The anatomy of a DQG certificate for LiNH with Li–N–H at 120°, (7e, 9o)

The model geometry is linear, with these bond lengths in Å: Li–N 1.68; N–H 1.02. From there the angle Li–N–H is set to 120°. H is the Coulomb Hamiltonian of 7 electrons in the 9 natural orbitals of a ²A″ CASSCF/cc-pVDZ solution, with 2 inner orbitals (2 a′) kept full. This finite model is defined by its integrals in double precision, and its lower bounds say nothing about the continuum.

Orbitals (Cs labels; main atomic weights; outer means beyond the valence shells):
1 (a′): mainly s; N 2s 79%, H 1s 15%
2 (a′): σ(Li–N, N–H); N 2p 74%, H 1s 20%
3 (a′): on N; N 2p 85%
4 (a″): N 2pπ
5 (a′): partly outer N p
6 (a′): σ*(N–H); H 1s 49%, N 2p 30%
7 (a′): partly outer N s
8 (a″): partly outer N p
9 (a′): outer N d

The determinant Φ with occupations |222100000⟩ and unpaired spins up lies at −62.4127 hartree. E is H's lowest doublet eigenvalue, in millihartree (mEh) from there, and −E will be called the correlation energy. Which spin and symmetry blocks of the D, Q and G conditions carry the lower bound, and which squares hold its slack?

Energy bounds are rounded outwards (lower ones down, upper ones up). The gaps and percentages that follow come from the printed numbers, except the channels' shares in Φ and Ψ, which are rounded to add up to 100%.

⟨H⟩ is linear in the one- and two-electron density matrices (the moments), so its minimum under conditions that every state obeys is a lower bound, here certified in interval arithmetic. The minimizing moments are called the optimum. With annihilators a, occupations n = a†a and their total N, ⟨B†B⟩ ≥ 0 for any linear combination B of monomials aa (D), a†a† (Q) or a†a (G). The moments are averaged over the doublet (Φ's and Ψ's below, too), and obey the sum rules ⟨S²⟩ = 3/4 and ⟨X(N − 7)⟩ = 0 for X = 1 or a†a. So the 7 electrons form 15/2 singlet and 27/2 triplet pairs, and the 11 holes 35/2 and 75/2. The singlet operators are P(p,q) = (a_p↑a_q↓ + a_q↑a_p↓)/√2, P(p,p) = a_p↑a_p↓ and C(p,q) = (a†_p↑a_q↑ + a†_p↓a_q↓)/√2, and the triplets are represented by R(p,q) = a_p↑a_q↑ and M(p,q) = a†_p↑a_q↓. Each condition thus splits into a singlet and a triplet channel, which are matrices with a row for each operator.

Full CI (2,968 ²A″ functions) gives a state Ψ with the leading weights |222100000⟩ 0.953, |220120000⟩ 0.0033, |221010010⟩ 0.0032, |202102000⟩ 0.0030, |211111000⟩ 0.0029, |121110100⟩ 0.0024 and occupations 1.980, 1.970, 1.969, 0.990, 0.030, 0.028, 0.017, 0.012, 0.005. Another doublet lies only about 9.7 mEh higher, so an optimum may resemble a mixture of states more than Ψ. Ψ proves E ≤ −105.4 and is numerically exact, so a lower bound's gap to that is its own slack. DQG gives E ≥ −135.9 in 1.7 s, a gap of 30.5 mEh, or 29% of the correlation energy.

The multipliers found write H − L = Σ w B†B, with L the bound and w ≥ 0 in mEh, up to the sum rules and the spin average. So in Φ the squares add up to −L = 135.9 mEh. These are the largest, with the leading terms of each normalized B (all such details are uncertified).
block | terms of B that annihilate Φ | its other terms | w | ⟨B†B⟩ in Φ | product
G singlet A′ | 0.47 C(1,7) − 0.41 C(4,8) − 0.41 C(2,6) + … | −0.14 C(8,4) − 0.12 C(5,3) − 0.10 C(6,2) + 0.08 C(5,2) + 0.07 C(7,1) + … | 1536 | 0.049 | 75.3
G singlet A″ | 0.56 C(4,9) − 0.48 C(1,4) − 0.41 C(1,8) + … | −0.11 C(4,1) + 0.05 C(9,4) + 0.04 C(7,4) + 0.03 C(6,4) − 0.03 C(8,1) + … | 736 | 0.010 | 7.36
G triplet A′ | 0.65 M(1,9) + 0.43 M(9,9) + 0.31 M(1,6) + … | 0.09 M(4,4) + 0.02 M(8,4) − 0.02 M(6,1) + 0.01 M(5,3) + … | 1006 | 0.0050 | 5.03
D singlet A′ | 0.71 P(9,9) + 0.39 P(1,9) + 0.34 P(6,9) + … | 0.06 P(2,2) + 0.04 P(1,1) + 0.04 P(2,3) + 0.03 P(3,3) + … | 667 | 0.0074 | 4.94
That is 68% of the sum.

In Ψ they add up to the gap, and the bound would be exact if every B annihilated Ψ. These are the largest there.
block | terms of B that annihilate Φ | its other terms | w | ⟨B†B⟩ in Ψ | product
G singlet A″ | 0.56 C(4,9) − 0.48 C(1,4) − 0.41 C(1,8) + … | −0.11 C(4,1) + 0.05 C(9,4) + 0.04 C(7,4) + 0.03 C(6,4) − 0.03 C(8,1) + … | 736 | 0.0029 | 2.13
G triplet A′ | 0.65 M(1,9) + 0.43 M(9,9) + 0.31 M(1,6) + … | 0.09 M(4,4) + 0.02 M(8,4) − 0.02 M(6,1) + 0.01 M(5,3) + … | 1006 | 0.0018 | 1.81
G singlet A′ | 0.47 C(1,7) − 0.41 C(4,8) − 0.41 C(2,6) + … | −0.14 C(8,4) − 0.12 C(5,3) − 0.10 C(6,2) + 0.08 C(5,2) + 0.07 C(7,1) + … | 1536 | 0.0012 | 1.84
G singlet A′ | 0.51 C(1,2) + 0.38 C(2,9) − 0.32 C(7,6) + … | 0.11 C(4,4) − 0.08 C(2,2) + 0.06 C(3,3) − 0.03 C(1,1) + 0.03 C(9,2) + … | 887 | 0.0019 | 1.69
That is 24% of the sum.

Each channel's share of those two sums, over all its squares before rounding, and the bound without it:
channel | rows | in Φ | in Ψ | E ≥ without it | factor on the gap
D singlet | 45 | 14% | 12% | −150.4 | ×1.48
D triplet | 36 | < 1% | 14% | −157.1 | ×1.70
Q singlet | 45 | 4% | 7% | −159.5 | ×1.77
Q triplet | 36 | < 1% | < 1% | −135.9 | ×1.00
G singlet | 81 | 68% | 41% | −659 | ×18.2
G triplet | 81 | 14% | 26% | −154.5 | ×1.61

Without the G singlet, the optimum violates G, for example on orbitals 1 [mainly s] and 4 [N 2pπ]. For B = a†₁↑a₄↑, B†B = (1−n₁↑)n₄↑ = n₄↑ − n₁↑n₄↑ has the mean 0.005 in Ψ, but −0.025 in that optimum.

Without the Q singlet, the optimum violates Q, for example on orbitals 3 [on N] and 4 [N 2pπ]. Take B₁ = a†₃↑a†₃↓ and B₂ = a†₄↑a†₄↓.
rounded mean of | Ψ | optimum
B₁†B₁ = (1−n₃↑)(1−n₃↓) = 1 − n₃↑ − n₃↓ + n₃↑n₃↓ | 0.007 | −0.056
B₂†B₂ = (1−n₄↑)(1−n₄↓) = 1 − n₄↑ − n₄↓ + n₄↑n₄↓ | 0.010 | −0.062
B₁†B₂ = a₃↓a₃↑a†₄↑a†₄↓ = a†₄↑a†₄↓a₃↓a₃↑ | 0.000 | −0.157
The last column's −0.062 for B₂ is already impossible, and the cross term makes it worse. For B = B₁ + B₂, ⟨B†B⟩ = −0.056 − 0.062 − 2×0.157 = −0.432, against 0.017 in Ψ.

Without the D triplet, the optimum violates D, for example on orbitals 4 [N 2pπ] and 8 [partly outer N p]. For B = a₈↑a₄↑, B†B = n₄↑n₈↑ has the mean 0.001 in Ψ, but −0.013 in that optimum.

Without the G triplet, the optimum violates G, for example on orbital 1 [mainly s]. For B = a†₁↑a₁↓, B†B = (1−n₁↑)n₁↓ = n₁↓ − n₁↑n₁↓ has the mean 0.008 in Ψ, but −0.009 in that optimum.

Without the D singlet, the optimum violates D, for example on orbital 5 [partly outer N p]. For B = a₅↓a₅↑, B†B = n₅↑n₅↓ has the mean 0.007 in Ψ, but −0.007 in that optimum.

Dropping a single symmetry block of G gives these lower bounds, and factors on the gap.
symmetry | rows | singlet | triplet
A′ | 53 | −648 (×17.8) | −153.1 (×1.56)
A″ | 28 | −147.9 (×1.39) | −136.7 (×1.03)